Ising model on the stacked triangular lattice, with J₁, J₂ and J₃

The infinite stacked triangular lattice consists of the integer points (x, y, z), with metric R² = x² + xy + y² + 2z². Each site has a spin σ = ±1, and H = Σ J σᵢσⱼ, counting each pair once, with couplings labelled by symmetry class.

class | R² | example | pairs per site
1 | 1 | (0,0,0) to (1,0,0) | 3
2 | 2 | (0,0,0) to (0,0,1) | 1
3 | 3 | (0,0,0) to (1,0,1), Δz = ±1 | 6

Bound the ground-state energy per site, E₀, for (J₁, J₂, J₃) = (4, 1, 1), (3, −1, −1), (3, 1, −1) and (2, −1, 1).

With spatial averages C = ⟨σᵢσⱼ⟩, the energy per site is E = 3J₁C₁ + J₂C₂ + 6J₃C₃. An inequality that holds in every state of a small cluster can be averaged over all the cluster's symmetry images. That makes it a linear constraint on these moments in any configuration, periodic or not. Below, a, b, c, … are the values on a cluster's sites, in order, and brackets give the classes of their pairs. Each step adds a constraint that the last optimum violates, and minimizes E again. The steps were picked from a wider search, with the final certificate known.

For (4, 1, 1), E = 12C₁ + C₂ + 6C₃. Term by term, E ≥ −19 at the moments (C₁, C₂, C₃) = (−1, −1, −1).
On the equilateral triangle a (0,0,0), b (1,0,0), c (0,1,0) [all pairs in class 1], ⟨(a+b+c)²⟩ = 3 + 6C₁ ≥ 1, as the sum is odd, so L₁ = 1 + 3C₁ ≥ 0. It was −2 at the last optimum; now linear programming gives E ≥ −11 at (−1/3, −1, −1).
On the triangle a (0,0,0), b (0,1,0), c (1,0,1) [ab in class 1; ac, bc in 3], (a+b+c)² ≥ 1 gives L₂ = 1 + C₁ + 2C₃ ≥ 0. It was −4/3; now E ≥ −7 at (−1/3, −1, −1/3).
On (0,0,0), (1,0,0), (0,0,1) [ab in 1; ac in 2; bc in 3], (a+b+c)² ≥ 1 gives L₃ = 1 + C₁ + C₂ + C₃ ≥ 0. It was −2/3; now E ≥ −19/3 at (−1/3, −1/3, −1/3).
On a (0,0,0), b (1,0,0), c (0,1,0), d (0,0,1), e (1,0,1) [ab, ac, bc, de in 1; ad, be in 2; ae, bd, cd, ce in 3], ⟨(a+b+c+d+e)²⟩ = 5 + 8C₁ + 4C₂ + 8C₃ ≥ 1, so L₄ = 1 + 2C₁ + C₂ + 2C₃ ≥ 0. It was −2/3; now E ≥ −17/3 at (−1/3, 1/3, −1/3).
The certificate is E + 17/3 = (8/3)L₁ + 2L₂ + L₄, in which no term is negative. From above, a search of periodic cells suggests σ = −1 only where 2x − 2y + 3z ≡ 0, 1, 3 mod 6 (6-site cell). Per cell 12 of 18, 2 of 6 and 24 of 36 pairs are antiparallel, which matches the optimum, so E₀ = −17/3.
Relative to the ordering energy (a uniformly random configuration’s energy minus this one’s), 17/3, the gap went 235%, 94%, 24%, 12%, 0, and dropping one constraint reopens it to 94% (L₁), 24% (L₂) or 12% (L₄). For general couplings the multipliers are (3J₁ − J₂ − 3J₃)/3 on L₁, 3J₃ − J₂ on L₂ and J₂ on L₄. Varying J₃ alone, the proof holds for 1/3 ≤ J₃ ≤ 11/3. Below 1/3 the structure is beaten by σ = −1 only where y + z ≡ 0 mod 2 (2-site cell), with moments (−1/3, −1, 1/3). Above 11/3 it is beaten by σ = −1 only where z ≡ 0 mod 2 (2-site cell), with moments (1, −1, −1).

For (3, −1, −1), E = 9C₁ − C₂ − 6C₃. With L₁ to L₄, E ≥ −10 at (−1/3, 1, 1).
On the sites of L₂, (a+b−c)² ≥ 1 gives L₅ = 1 + C₁ − 2C₃ ≥ 0. It was −4/3; now E ≥ −6 at (−1/3, 1, 1/3).
On the sites of L₃, (a+b−c)² ≥ 1 gives L₆ = 1 + C₁ − C₂ − C₃ ≥ 0. It was −2/3; now E ≥ −16/3 at (−1/3, 1/3, 1/3).
On the sites of L₄, ⟨(a+b+c−d−e)²⟩ = 5 + 8C₁ − 4C₂ − 8C₃ ≥ 1, so L₇ = 1 + 2C₁ − C₂ − 2C₃ ≥ 0. It was −2/3; now E ≥ −14/3 at (−1/3, −1/3, 1/3).
The certificate is E + 14/3 = (5/3)L₁ + 2L₅ + L₇. Take σ = −1 only where x − y − z ≡ 0 mod 3 (3-site cell). Per cell 6 of 9, 2 of 3 and 6 of 18 pairs are antiparallel, which matches the optimum, so E₀ = −14/3.
Relative to the ordering energy, 14/3, the gap went 114%, 29%, 14%, 0, and dropping one constraint reopens it to 18% (L₁), 29% (L₅) or 14% (L₇). As C₃ = 1/3 + (1/6)L₁ − (1/2)L₅, any configuration within ε of E₀ has 1/3 − (1/4)ε ≤ C₃ ≤ 1/3 + (1/10)ε.

For (3, 1, −1), E = 9C₁ + C₂ − 6C₃. With L₁ to L₇, E ≥ −6 at (−1/3, −1, 1/3).
The certificate is E + 6 = 2L₁ + 3L₅ + (1 + C₂). Take σ = −1 only where y + z ≡ 0 mod 2 (2-site cell). Per cell 4 of 6, 2 of 2 and 4 of 12 pairs are antiparallel, which matches the optimum, so E₀ = −6.
Relative to the ordering energy, 6, dropping one constraint reopens the gap to 8.3% (L₁) or 33% (L₅). For general couplings the multipliers are J₁ + J₃ on L₁, −3J₃ on L₅ and J₂ on (1 + C₂). Varying J₂ alone, the proof holds for J₂ ≥ 0. Below 0 the structure is beaten by σ = −1 only where x − y − z ≡ 0 mod 3 (3-site cell), with moments (−1/3, −1/3, 1/3).

For (2, −1, 1), E = 6C₁ − C₂ + 6C₃. With L₁ to L₇, E ≥ −5 at (−1/3, 1, −1/3).
The certificate is E + 5 = L₁ + 3L₂ + (1 − C₂). Take σ = −1 only where y ≡ 0 mod 2 (2-site cell). Per cell 4 of 6, 0 of 2 and 8 of 12 pairs are antiparallel, which matches the optimum, so E₀ = −5.
Relative to the ordering energy, 5, dropping one constraint reopens the gap to 40% (L₂). Dropping just L₁ costs nothing. The simpler choice of σ = +1 everywhere has moments (1, 1, 1), so the certificate's nonzero terms are L₁ = 4 and L₂ = 4, and it lies 4 + 3·4 = 16 above the lower bound.

The searches whose results were kept took 0.9 s.